Two qubits with XY exchange, and one mode with anisotropic coupling

With Pauli matrices X, Y, Z and an untruncated oscillator a, in units of a's quantum,
H = 0.5(Z₁ + Z₂) + 0.5(X₁X₂ + Y₁Y₂) + a†a + [(0.6(X₁ + X₂) + 0.3i(Y₁ + Y₂))a† + h.c.].
Bound the ground energy E from below, by sums of squares and by constraints on the ground state's moments.

Bounds are rounded outwards (lower ones down, upper ones up). Gaps and percentages come from the printed numbers, unless stated otherwise.

H is real and commutes with Z₁Z₂(−1)^(a†a) and the relabelling (2 → 1, 1 → 2). A Ritz state with up to 12 quanta gives E ≤ −1.649926, which is S ≈ 0.650 below the uncoupled level at −1.000. Dropping the square A†A with A = 0.6(X₁ + X₂) + 0.3i(Y₁ + Y₂) + a leaves −0.9 + 0.86(Z₁ + Z₂) − 0.22X₁X₂ + 0.32Y₁Y₂, so E ≥ −2.7028, a gap of 1.6 S.

Any other squares A†A may be dropped too, if what remains acts on the qubits alone. Letting A combine a, a† and qubit operators of the same symmetry gives −1.7481, closing 91% of that gap. Further terms in A, the best pair first, with the runners-up in brackets:
X₁X₂a and X₁X₂a†: −1.7163, 94% closed (in their place, the pair with Z₁Z₂a would reach about −1.7212 and that with Y₁Y₂a −1.7323).
Y₁Y₂a and Y₁Y₂a†: −1.7128, 94% closed (in their place, the pair with Z₁Z₂a would reach about −1.7128 and that with (Z₁a + Z₂a) −1.7163).
(Z₁a + Z₂a) and (Z₁a† + Z₂a†): −1.6520, 99.8% closed (in their place, the pair with (i(X₁Y₂a + Y₁X₂a)) would reach about −1.6520 and that with Z₁Z₂a −1.7128).

Pruned and rounded, such a certificate is H = R + Σ Qᵢⱼvᵢ†vⱼ, with Q positive semidefinite and given by its lower triangle:
v = (X₁ + X₂, X₁Z₂ + Z₁X₂, a, a†, X₁X₂a, X₁X₂a†),
Q = [0.379; 0.25, 0.25; 0.247, 0.092, 0.282; −0.112, −0.092, −0.027, 0.053; 0.169, 0.017, 0.129, −0.061, 0.244; 0.296, 0.317, 0.061, −0.129, 0.027, 0.421].
Expanding reproduces H's terms with oscillators, here up to adjoints and relabelling:
X₁a: 0.247 − 0.112 + 0.169 + 0.296 = 0.6
iY₁a: 0.017 − 0.317 = −0.3
a†a: 0.282 + 0.053 + 0.244 + 0.421 = 1
X₁Z₂a: 0.092 − 0.092 = 0
a²: −0.027 + 0.027 = 0
X₁X₂a²: 0.061 − 0.061 = 0
X₁X₂a†a: 2·0.129 − 2·0.129 = 0
What remains is R = −1.732, so E ≥ −1.732. This short version closes 92% of the first gap.

Allowing every A that is linear in the oscillator is the same as minimizing ⟨H⟩ over moments of degree 2 with all ⟨A†A⟩ ≥ 0, and gives −1.6520. An eigenstate also has ⟨[H, O]⟩ = 0, which that optimum violates. Of the most violated cases, these four gain most, with shares from unrounded bounds:
[H, X₁a] = −0.6 + 0.3Z₁ − 0.6X₁X₂ − 0.3iX₁Y₂ − X₁a + iY₁a − iZ₁Y₂a − 0.6(Z₁a² − Z₁a†a) has the mean 0.013. Imposed alone, it closes 7.6% of what is left.
[H, X₁Z₂a] = −0.6Z₂ − 0.3(X₁X₂ − Z₁Z₂) − 0.6iX₁Y₂ − iY₂a − X₁Z₂a + iY₁Z₂a + 0.6(X₁X₂a² − X₁X₂a†a − Z₁Z₂a² + Z₁Z₂a†a) − 1.2i(X₁Y₂a² + X₁Y₂a†a) has the mean 0.0069. Imposed alone, it closes under 1% of what is left.
[H, iY₁a] = 0.3 − 0.6Z₁ − 0.6iY₁X₂ + 0.3Y₁Y₂ + X₁a − iY₁a − Z₁X₂a − 1.2(Z₁a² + Z₁a†a) has the mean 0.0069. Imposed alone, it closes under 1% of what is left.
[H, iY₁Z₂a] = 0.3Z₂ − 0.3iY₁X₂ + 0.6(Y₁Y₂ − Z₁Z₂) − X₂a + X₁Z₂a − iY₁Z₂a + 0.6i(Y₁X₂a² − Y₁X₂a†a) + 1.2(Y₁Y₂a² + Y₁Y₂a†a − Z₁Z₂a² − Z₁Z₂a†a) has the mean 0.013. Imposed alone, it closes under 1% of what is left.
A ground state has ⟨O†[H, O]⟩ ≥ 0 as well, since O cannot lower its energy. One case limits the fourth moment:
O = a²: ⟨1.2(X₁a†²a + X₂a†²a) + 0.6i(Y₁a†²a + Y₂a†²a) + 2a†²a²⟩ ≤ 0.

In the table O runs over the products whose commutator fits the degree, and ⟨Oᵢ†[H, Oⱼ]⟩ is a positive matrix.
constraints | moments | lower bound | gap/S | time
degree 2: squares | 19 | −1.6520 | 0.0032 | 9 ms
and [H, O] | 19 | −1.6512 | 0.0020 | 9 ms
and O†[H, O] | 19 | −1.6512 | 0.0020 | 20 ms
degree 4: squares alone | 44 | −1.6520 | 0.0032 | 40 ms
and O†[H, O] for O = a² | 44 | −1.65022 | 4.5e-4 | 30 ms
and [H, O] | 44 | −1.65006 | 2.1e-4 | 30 ms
and O†[H, O] | 44 | −1.649971* | 6.9e-5 | 90 ms
*Proved, but the solver was too inaccurate to tell whether these constraints give more.
Squares of degree 4 alone gain nothing, as their quartic terms cannot cancel. The solver's residuals are bounded with the ground state's ‖aᵏψ‖ ≤ 1.8ᵏ, which follows from taking those powers for O. Maximizing ⟨H⟩ under the last row's constraints gives E ≤ −1.649889 with no trial state.

With ⟨H⟩ held below the Ritz bound, the sixth row encloses these moments of the equal mixture of ground states:
moment | first row's optimum (uncertified) | proved
⟨Z₁⟩ | −0.706 | [−0.7091, −0.7083]
⟨X₁X₂⟩ | 0.406 | [0.404, 0.407]
⟨Y₁Y₂⟩ | 0.005 | [0.0030, 0.0039]
⟨X₁a⟩ | −0.549 | [−0.544, −0.541]
⟨iY₁a⟩ | 0.230 | [0.2293, 0.2298]
⟨a²⟩ | 0.521 | [0.511, 0.515]
⟨a†a⟩ | 0.442 | [0.429, 0.433]